Weighted cluster bounds for the extended Hubbard model on the stub chain at n = 1/3

Spin-½ electrons move on an infinite one-dimensional lattice with sites A, B and C in each cell. Each cell's bonds, with the far end's cell offset in brackets, are of two types:
  α (backbone): A–B, B–A(1), with t = 1, V = 0.5
  β (stubs): A–C, with t = 0.7, V = 0.35
Coordination numbers are 3 for A, 2 for B, and 1 for C.

  H = Σ_bonds [−t T_ij + V n_i n_j] + Σ_sites U d_i,

with T_ij = Σ_σ (c†_iσ c_jσ + h.c.), n_i = n_i↑ + n_i↓ and d_i = n_i↑ n_i↓. Here U = 2. There are n = 1/3 electrons per site, or 1 per cell, and e is the ground-state energy per site. How well do clusters of 2 to 8 sites bound e from below?

Bounds are rounded outwards (lower ones down, upper ones up), and levels are rounded down unless marked “about”. Unless stated otherwise, gaps and percentages come from the printed numbers.

Single bonds. Sharing each site's terms equally among its bonds writes H − μ Σ n_i, with μ = −1.2, as a sum of two-site operators h.
  α, 2 per cell (1 = A, 2 = B): h = −T_12 + 0.5 n_1 n_2 + (2/3) d_1 + d_2 + 0.4 n_1 + 0.6 n_2. Its covalent and two ionic singlets form [[1.5, −√2, −√2], [−√2, 22/15, 0], [−√2, 0, 2.2]]. With N = 0 to 4 electrons the lowest levels are 0, 0.5 − 0.1√101 ≥ −0.5050, −0.3685, 10/3 − (1/15)√241 ≥ 2.2983 and 17/3.
  β, 1 per cell (1 = A, 2 = C): h = −0.7 T_12 + 0.35 n_1 n_2 + (2/3) d_1 + 2 d_2 + 0.4 n_1 + 1.2 n_2. Its covalent and two ionic singlets form [[1.95, −0.7√2, −0.7√2], [−0.7√2, 22/15, 0], [−0.7√2, 0, 4.4]]. The levels are 0, 0.8 − 0.1√65 ≥ −0.0063, 0.5835, 133/30 − (1/30)√1465 ≥ 3.1574 and 109/15.
A cell has ⟨Σ n_i⟩ = 1, so e ≥ [2 × (−0.505) − 0.0063 − 1.2]/3 ≥ −0.7388.

Upper bounds come from trial states. Uncorrelated sites, filled at random so as to minimize just the on-site terms, have energy 0.05. A Hartree–Fock state in a doubled cell (local spins up to 0.13, hardly any net spin) gives e ≤ −0.5331. Matrix-product states of bond dimension 16, 40 and 100 give e ≤ −0.5486, −0.5499 and −0.5501. A gap is the distance from a lower bound to −0.5501, relative to the energy 0.05 + 0.5501 = 0.6001 gained over the uncorrelated sites.

Anderson's clusters. Averaging a ground state over the lattice's symmetries keeps its energy and gives equivalent terms equal means. So if a cluster operator h has the same total coefficient, for each type of term, as one cell of H − μ Σ n_i, then 3e − μ = ⟨h⟩, which is at least the lowest level λ of h over all sectors of particle number and Sᶻ. Each bound has its own best μ, and a cluster's means refer to a mixture of the lowest states of h with the right density. The table gives the lower bound on e when each total is shared equally, and when the shares are optimized. Sites are named by position, so B1 is site B of cell 1.
row | sites | shape | bonds | largest sector | equal weights | optimized | gap | seconds
(a) | A0 B0 C0 | path | 1α 1β | 9 | −0.7064 | −0.7064 | 26% | <0.1
(b) | B0 A1 B1 C1 | star | 2α 1β | 36 | −0.6243 | −0.6243 | 12% | <0.1
(c) | A0 B0 A1 B1 C1 | tree | 3α 1β | 100 | −0.6590 | −0.6134 | 11% | 0.2
(d) | A0 B0 A1 B1 C1 A2 | tree | 4α 1β | 400 | −0.6259 | −0.5861 | 6.0% | 0.3
(e) | A0 B0 A1 B1 C1 A2 B2 | tree | 5α 1β | 1225 | −0.6128 | −0.5769 | 4.5% | 1
(f) | B0 A1 B1 C1 A2 B2 C2 | tree | 4α 2β | 1225 | −0.5962 | −0.5820 | 5.3% | 0.6
(g) | B0 A1 B1 A2 B2 C2 A3 B3 | tree | 6α 1β | 4900 | −0.6015 | −0.5733 | 3.9% | 7
With equal weights (c), (d) and (g) each lose to some smaller cluster. Optimized, (d) with 6 sites beats every equal-weight row.

Number the sites as listed, from 1. Row (c) has bonds α 12 23 34, β 35. Its optimized weights, at μ = −1.44, round to
  h = −0.64 T_12 − T_23 − 0.36 T_34 − 0.7 T_35 + 0.14 d_1 + 1.86 d_3 + 1.73 d_2 + 0.27 d_4 + 2 d_5 + 0.07 n_1 n_2 + 0.48 n_2 n_3 + 0.45 n_3 n_4 + 0.35 n_3 n_5 + 0.52 n_1 + 0.92 n_3 + 1.26 n_2 + 0.18 n_4 + 1.44 n_5.
With 0, 1, 2, … electrons the lowest levels are about 0.00, −0.397, −0.400, −0.02, 0.47, 1.53, 2.94, 5.36, 8.83, 13.92, 20.04. The proved minimum gives e ≥ [−0.4005 − 1.44]/3 = −0.6135. A separate certificate, not shown, has less rounded coefficients, and its own minimum over all particle numbers gives −0.6134.

Row (d) has bonds α 12 23 34 46, β 35. Its optimized weights, at μ = −0.93, round to
  h = −0.81(T_12 + T_46)/2 − 1.19(T_23 + T_34)/2 − 0.7 T_35 + 0.35(d_1 + d_6)/2 + 1.65 d_3 + 2(d_2 + d_4)/2 + 2 d_5 + 0.07(n_1 n_2 + n_4 n_6)/2 + 0.93(n_2 n_3 + n_3 n_4)/2 + 0.35 n_3 n_5 + 0.31(n_1 + n_6)/2 + 0.62 n_3 + 0.93(n_2 + n_4)/2 + 0.93 n_5.
The levels are about 0.00, −0.57, −0.828, −0.828, −0.76, −0.38, 0.18, 1.45, 2.94, 4.79, 7.33, 11.62, 16.98. The proved minimum gives e ≥ [−0.8284 − 0.93]/3 ≥ −0.5862. A separate certificate with less rounded coefficients gives −0.5861.

Row (e) has bonds α 12 23 34 46 67, β 35. In its certificate, at μ = −1.03, h is the sum over rows of the coefficient times the average of the operators.
operators | equal share | mean at equal shares (uncertified) | optimized coefficient, rounded
T_ij on α bonds, total −2:
  T_12 | 1/5 | 0.66 | −0.29
  T_23 | 1/5 | 1.06 | −0.47
  T_34 | 1/5 | 0.90 | −0.57
  T_46 | 1/5 | 0.73 | −0.46
  T_67 | 1/5 | 0.70 | −0.21
d_i on A, total 2:
  d_1 | 1/3 | 0.003 | 0.07
  d_3 | 1/3 | 0.09 | 1.45
  d_6 | 1/3 | 0.01 | 0.48
d_i on B, total 2:
  d_2 | 1/3 | 0.03 | 0.79
  d_4 | 1/3 | 0.03 | 1.19
  d_7 | 1/3 | 0.002 | 0.02
n_i n_j on α bonds, total 1:
  n_1 n_2 | 1/5 | 0.03 | 0.02
  n_2 n_3 | 1/5 | 0.20 | 0.4
  n_3 n_4 | 1/5 | 0.17 | 0.46
  n_4 n_6 | 1/5 | 0.10 | 0.16
  n_6 n_7 | 1/5 | 0.02 | −0.04
n_i on A, total 1.03:
  n_1 | 1/3 | 0.24 | 0.15
  n_3 | 1/3 | 0.69 | 0.55
  n_6 | 1/3 | 0.46 | 0.33
n_i on B, total 1.03:
  n_2 | 1/3 | 0.47 | 0.37
  n_4 | 1/3 | 0.40 | 0.5
  n_7 | 1/3 | 0.28 | 0.16
The terms that leave no choice add −0.7 T_35 + 2 d_5 + 0.35 n_3 n_5 + 1.03 n_5.
The levels are about 0.00, −0.51, −0.702, −0.700, −0.676, −0.50, −0.27, 0.26, 0.93, 2.20, 3.77, 5.74, 8.39, 12.55, 17.58. The proved minimum gives e ≥ [−0.7016 − 1.03]/3 = −0.5772. A separate certificate with less rounded coefficients gives −0.5769. Equal weights let ⟨n_3⟩ exceed ⟨n_1⟩ by 0.45, and the optimum brings both to about 0.48.

Reweighting (e) gains 0.0359, or 57% of its gap at equal weights. By the unrounded bounds of separate runs, reweighting only n_i gives 61% of that gain, only n_i n_j gives 61%, only d_i gives 53% and only T_ij gives 29%. Reweighting all but n_i gives 91%, all but n_i n_j gives 94%, all but d_i gives 82% and all but T_ij gives 90%.

The gap 0.0268 of (e) splits among the terms of H by the difference of their uncertified means:
term | coefficient per site | mean in the bound | in the best trial state | part of the gap
T_ij on α bonds | −2/3 | 0.7996 | 0.7724 | 0.018
T_ij on β bonds | −7/30 | 0.4788 | 0.4637 | 0.004
d_i on A | 2/3 | 0.0283 | 0.0299 | 0.001
d_i on B | 2/3 | 0.0208 | 0.0223 | 0.001
d_i on C | 2/3 | 0.00082 | 0.00076 | −0.00004
n_i n_j on α bonds | 1/3 | 0.0975 | 0.1062 | 0.003
n_i n_j on β bonds | 7/60 | 0.0184 | 0.0196 | 0.0001

Result: −0.5733 ≤ e ≤ −0.5501, a gap of 3.9%. The lower bound comes from row (g), by a separate certificate that is not shown. The best mean-field energy found, −0.5331, is too high by 0.0170 to 0.0402.